A ladder of bounds on the lowest ¹Ag, ³B₃u and ¹B₃u levels of Li₂⁴⁺ beside two charges −1 (square, R = 0.8 bohr)

Two electrons move in the continuum around fixed point charges: Li(1), X(1), Li(2) and X(2) go round a square of side R, where R = 0.8. In atomic units Ĥ = h₁ + h₂ + 1/r₁₂, with h = −∇²/2 − 3/r_Li(1) + 1/r_X(1) − 3/r_Li(2) + 1/r_X(2). Energies omit the Coulomb energy among the centres, −4·3/0.8 + 1/1.1314 + 9/1.1314 ≈ −6.161. The point group is D2h, with Li(1) at (0.57, 0, 0), X(1) at (0, 0.57, 0), Li(2) at (−0.57, 0, 0) and X(2) at (0, −0.57, 0). In each of the sectors ¹Ag (totally symmetric), ³B₃u (transforming like x) and ¹B₃u, the levels are E₀ ≤ E₁ ≤ …, with each multiplet counted once. Enclose E₀.

Bounds are rounded outwards (lower ones and ρ down, upper ones up). Percentage gaps come from the printed numbers.

The simplest bound drops the negative charges, which only repel the electrons, and unites the other centres. With the hydrogen-like g_A = −∇²/2 − 6/r_A, h ≥ (1/2)g_Li(1) + (1/2)g_Li(2), so dropping the electrons' own repulsion and filling each g's shells gives at least −36 for singlets (1s²) and −22.5 for triplets (1s 2s). The states of h below −0.41 are counted by the eigenvalues above 1 of its Birman–Schwinger kernel. Expanding that in 2024 Sturmians, with a bound on the rest, shows that eigenvalue number 31 is at most 0.985, so there are only 30: 8×ag + 5×b₃u + 5×b₁u + 5×b₂u + 2×b₂g + 2×b₁g + 2×b₃g + au. Gaussian orbitals |i⟩ approximate those, and b₃u + 2×ag + b₂g + b₁g + b₁u + b₂u more allow for correlation. Bounds on their residuals prove h ≥ Σ eᵢ|i⟩⟨i| − 0.41(1 − P), where P projects on all 37. These are the main ones used below, with their radius about the centre of |charge|, their mean inverse distance from each kind of centre (which shows where they sit) and their e:

orbital | √⟨r²⟩ | ⟨1/r_Li(1)⟩ | ⟨1/r_X(1)⟩ | e
1ag | 0.766 | 1.93 | 1.26 | −5.122
1b₃u | 0.887 | 1.96 | 1.10 | −4.075
2ag | 2.19 | 0.63 | 0.56 | −1.493
2b₃u | 2.6 | 0.57 | 0.47 | −1.204
3ag | 2.4 | 0.56 | 0.54 | −1.011
3b₃u | 5.1 | 0.29 | 0.26 | −0.611
4b₃u | 4.6 | 0.26 | 0.26 | −0.517

¹Ag has 10·11/2 (ag⊗ag) + 6·7/2 (b₃u⊗b₃u) + 6·7/2 (b₁u⊗b₁u) + 6·7/2 (b₂u⊗b₂u) + 3·4/2 (b₂g⊗b₂g) + 3·4/2 (b₁g⊗b₁g) + 2·3/2 (b₃g⊗b₃g) + 1·2/2 (au⊗au) = 134 configurations. ³B₃u has 10·6 (ag⊗b₃u) + 6·3 (b₁u⊗b₂g) + 6·3 (b₂u⊗b₁g) + 2·1 (b₃g⊗au) = 98 configurations. ¹B₃u has 10·6 (ag⊗b₃u) + 6·3 (b₁u⊗b₂g) + 6·3 (b₂u⊗b₁g) + 2·1 (b₃g⊗au) = 98 configurations. Without repulsion a configuration has its bare energy, the sum of its e. A state with an electron outside P is only known to lie above −5.122 − 0.41 = −5.532, a ceiling on every bound from these orbitals. Bazley's projection restores part of the repulsion: by Cauchy–Schwarz, 1/r₁₂ is at least the operator that is (Q r₁₂ Q)⁻¹ on a set Q of configurations and 0 elsewhere, so that replacement lowers every level.

Alone in Q, a configuration is lifted by 1/⟨r₁₂⟩, which is less than its true ⟨1/r₁₂⟩, while the others stay at their bare energies. The lowest few are:

sector | configuration | bare | ⟨r₁₂⟩ | bare + 1/⟨r₁₂⟩ | ⟨1/r₁₂⟩
¹Ag | (1ag)² | −5.122 − 5.122 = −10.244 | 0.9778 | −9.22 | 1.41
¹Ag | (1b₃u)² | −4.075 − 4.075 = −8.150 | 1.113 | −7.25 | 1.35
¹Ag | 1ag 2ag | −5.122 − 1.493 = −6.615 | 2.147 | −6.15 | 0.622
¹Ag | 1ag 3ag | −5.122 − 1.011 = −6.133 | 2.299 | −5.70 | 0.569
³B₃u | 1ag 1b₃u | −5.122 − 4.075 = −9.197 | 1.374 | −8.47 | 0.812
³B₃u | 1ag 2b₃u | −5.122 − 1.204 = −6.326 | 2.495 | −5.93 | 0.480
³B₃u | 1ag 3b₃u | −5.122 − 0.611 = −5.733 | 4.825 | −5.53 | 0.262
³B₃u | 1ag 4b₃u | −5.122 − 0.517 = −5.639 | 4.358 | −5.41 | 0.264
¹B₃u | 1ag 1b₃u | −5.122 − 4.075 = −9.197 | 0.7297 | −7.83 | 1.89
¹B₃u | 1ag 2b₃u | −5.122 − 1.204 = −6.326 | 2.485 | −5.92 | 0.538
¹B₃u | 1ag 3b₃u | −5.122 − 0.611 = −5.733 | 4.823 | −5.53 | 0.280
¹B₃u | 1ag 4b₃u | −5.122 − 0.517 = −5.639 | 4.358 | −5.41 | 0.264

With Q made of all configurations of the lowest orbitals (25 s in all), each sector's first two levels are bounded as follows:

orbitals | size of Q in ¹Ag | E₀ ≥ | E₁ ≥ | size of Q in ³B₃u | E₀ ≥ | E₁ ≥ | size of Q in ¹B₃u | E₀ ≥ | E₁ ≥
1 | 1 | −9.222 | −8.150 | 0 | −9.197 | −6.326 | 0 | −9.197 | −6.326
2 | 2 | −9.167 | −7.104 | 1 | −8.470 | −6.326 | 1 | −7.827 | −6.326
3 | 3 | −9.166 | −7.103 | 1 | −8.470 | −6.326 | 1 | −7.827 | −6.326
4 | 5 | −9.148 | −7.102 | 2 | −8.463 | −6.326 | 2 | −7.821 | −6.326
6 | 8 | −9.145 | −7.081 | 4 | −8.459 | −5.919 | 4 | −7.797 | −5.906
9 | 13 | −9.144 | −7.077 | 8 | −8.456 | −5.916 | 8 | −7.793 | −5.902
13 | 22 | −9.143 | −7.077 | 12 | −8.456 | −5.915 | 12 | −7.793 | −5.902
30 | 91 | −9.136 | −7.068 | 62 | −8.452 | −5.908 | 62 | −7.782 | −5.894
33 | 109 | −9.114 | −6.984 | 81 | −8.416 | −5.895 | 81 | −7.717 | −5.877
37 | 134 | −9.073 | −6.943 | 98 | −8.413 | −5.894 | 98 | −7.636 | −5.873

For a normalized ψ of K symmetrized correlated Gaussians, λ = ⟨Ĥ⟩ is an upper bound and r = (Ĥ − λ)ψ is the residual. If λ < ρ ≤ E₁, then (Ĥ − E₀)(Ĥ − ρ) ≥ 0, which gives Temple's E₀ ≥ λ − ‖r‖²/(ρ − λ). Even with half its kinetic energy, h is certified to stay above −10.4. So with T the electrons' kinetic energy and any s > 0, Ĥ + c ≥ (T + s)/2 for c = 20.8 + s/2. Dividing the product by Ĥ + c discounts the residual's short wavelengths, and gives the weighted bound E₀ ≥ λ − μ(ρ + c)/(ρ − λ) for a certified μ ≥ 2⟨r|(T + s)⁻¹|r⟩. Both norms are rounded up far enough to cover the rounding of λ.

¹Ag has ρ = −6.943, s = 5 and c = 23.3:

K | λ | ‖r‖² | μ | Temple's bound | weighted bound | seconds
2 | −8.626 | 41.6 | 0.643 | −33.4 | −14.876 | 0.09
4 | −8.869 | 30.1 | 0.275 | −24.5 | −11.205 | 0.2
8 | −8.970 | 21.2 | 0.0813 | −19.5 | −9.627 | 0.4
16 | −8.996 | 9.12 | 0.0192 | −13.44 | −9.149 | 0.9
32 | −9.0041 | 4.82 | 0.00262 | −11.35 | −9.0249 | 3.0
64 | −9.00503 | 2.16 | 0.000323 | −10.06 | −9.00760 | 9.6
128 | −9.005129 | 0.807 | 3.71×10⁻⁵ | −9.397 | −9.005424 | 37

In the last row ρ − λ = 2.062129, so the weighted bound subtracts 3.71×10⁻⁵·16.357/2.062129 ≤ 0.000295.

³B₃u has ρ = −5.894, s = 5 and c = 23.3:

K | λ | ‖r‖² | μ | Temple's bound | weighted bound | seconds
2 | −8.145 | 45.2 | 0.487 | −28.3 | −11.911 | 0.1
4 | −8.306 | 29.8 | 0.157 | −20.7 | −9.439 | 0.2
8 | −8.369 | 15.8 | 0.0395 | −14.76 | −8.647 | 0.4
16 | −8.3845 | 7.23 | 0.00724 | −11.29 | −8.4352 | 1.1
32 | −8.38731 | 3.92 | 0.00105 | −9.96 | −8.39465 | 3.1
64 | −8.387697 | 1.57 | 0.000117 | −9.018 | −8.388514 | 10
128 | −8.387736 | 0.622 | 1.46×10⁻⁵ | −8.638 | −8.387838 | 40

In the last row ρ − λ = 2.493736, so the weighted bound subtracts 1.46×10⁻⁵·17.406/2.493736 ≤ 0.000102.

¹B₃u has ρ = −5.873, s = 5 and c = 23.3:

K | λ | ‖r‖² | μ | Temple's bound | weighted bound | seconds
2 | −7.195 | 38.5 | 0.476 | −36.4 | −13.470 | 0.1
4 | −7.353 | 26.6 | 0.206 | −25.4 | −9.779 | 0.2
8 | −7.432 | 16.4 | 0.0702 | −18.0 | −8.217 | 0.5
16 | −7.456 | 9.47 | 0.0190 | −13.44 | −7.666 | 1.0
32 | −7.4643 | 5.26 | 0.00262 | −10.77 | −7.4930 | 2.8
64 | −7.46531 | 1.68 | 0.000326 | −8.53 | −7.46888 | 9.5
128 | −7.465429 | 0.658 | 3.72×10⁻⁵ | −7.879 | −7.465837 | 38

In the last row ρ − λ = 1.592429, so the weighted bound subtracts 3.72×10⁻⁵·17.427/1.592429 ≤ 0.000408.

Here are the lower bounds together. In brackets is each one's gap to the best upper bound, relative to the ionization energy (the ion's ground energy, from a separate trial function, less this level's upper bound: −5.116 + 9.005 = 3.889 for ¹Ag, −5.116 + 8.387 = 3.271 for ³B₃u, −5.116 + 7.465 = 2.349 for ¹B₃u).

method | ¹Ag | ³B₃u | ¹B₃u
united positive centres | −36 (694%) | −22.5 (431%) | −36 (1215%)
bare | −10.244 (32%) | −9.197 (25%) | −9.197 (74%)
Bazley, one configuration | −9.222 (5.6%) | −8.470 (2.5%) | −7.827 (15%)
Bazley, 37 orbitals | −9.073 (1.7%) | −8.413 (0.77%) | −7.636 (7.3%)
Temple | −9.397 (10%) | −8.638 (7.7%) | −7.879 (18%)
weighted | −9.005424 (0.0076%) | −8.387838 (0.0031%) | −7.465837 (0.017%)
E₀ ∈ | [−9.005424, −9.005129] | [−8.387838, −8.387736] | [−7.465837, −7.465429]

³B₃u − ¹Ag is in [0.617291, 0.617688], and the first row whose bound on ³B₃u proves that order is "Bazley, one configuration". ¹B₃u − ¹Ag is in [1.539292, 1.539995], and the first row whose bound on ¹B₃u proves that order is "Bazley, one configuration". The lowest triplet is ³B₃u, as the same methods give ³B₁u ≥ −6.193, ³Ag ≥ −6.120, ³B₂u ≥ −6.047 and at least −5.669 in every other sector. The last trial functions have these means, which are not bounds (Σ runs over the electrons, and equivalent centres are averaged):

state | kinetic energy | r₁₂ | 1/r₁₂ | Σ1/r_Li(1) | Σ1/r_X(1)
¹Ag | 7.530 | 1.18 | 1.081 | 3.755 | 2.457
³B₃u | 9.148 | 1.42 | 0.782 | 3.826 | 2.320
¹B₃u | 7.640 | 0.886 | 1.552 | 3.537 | 2.283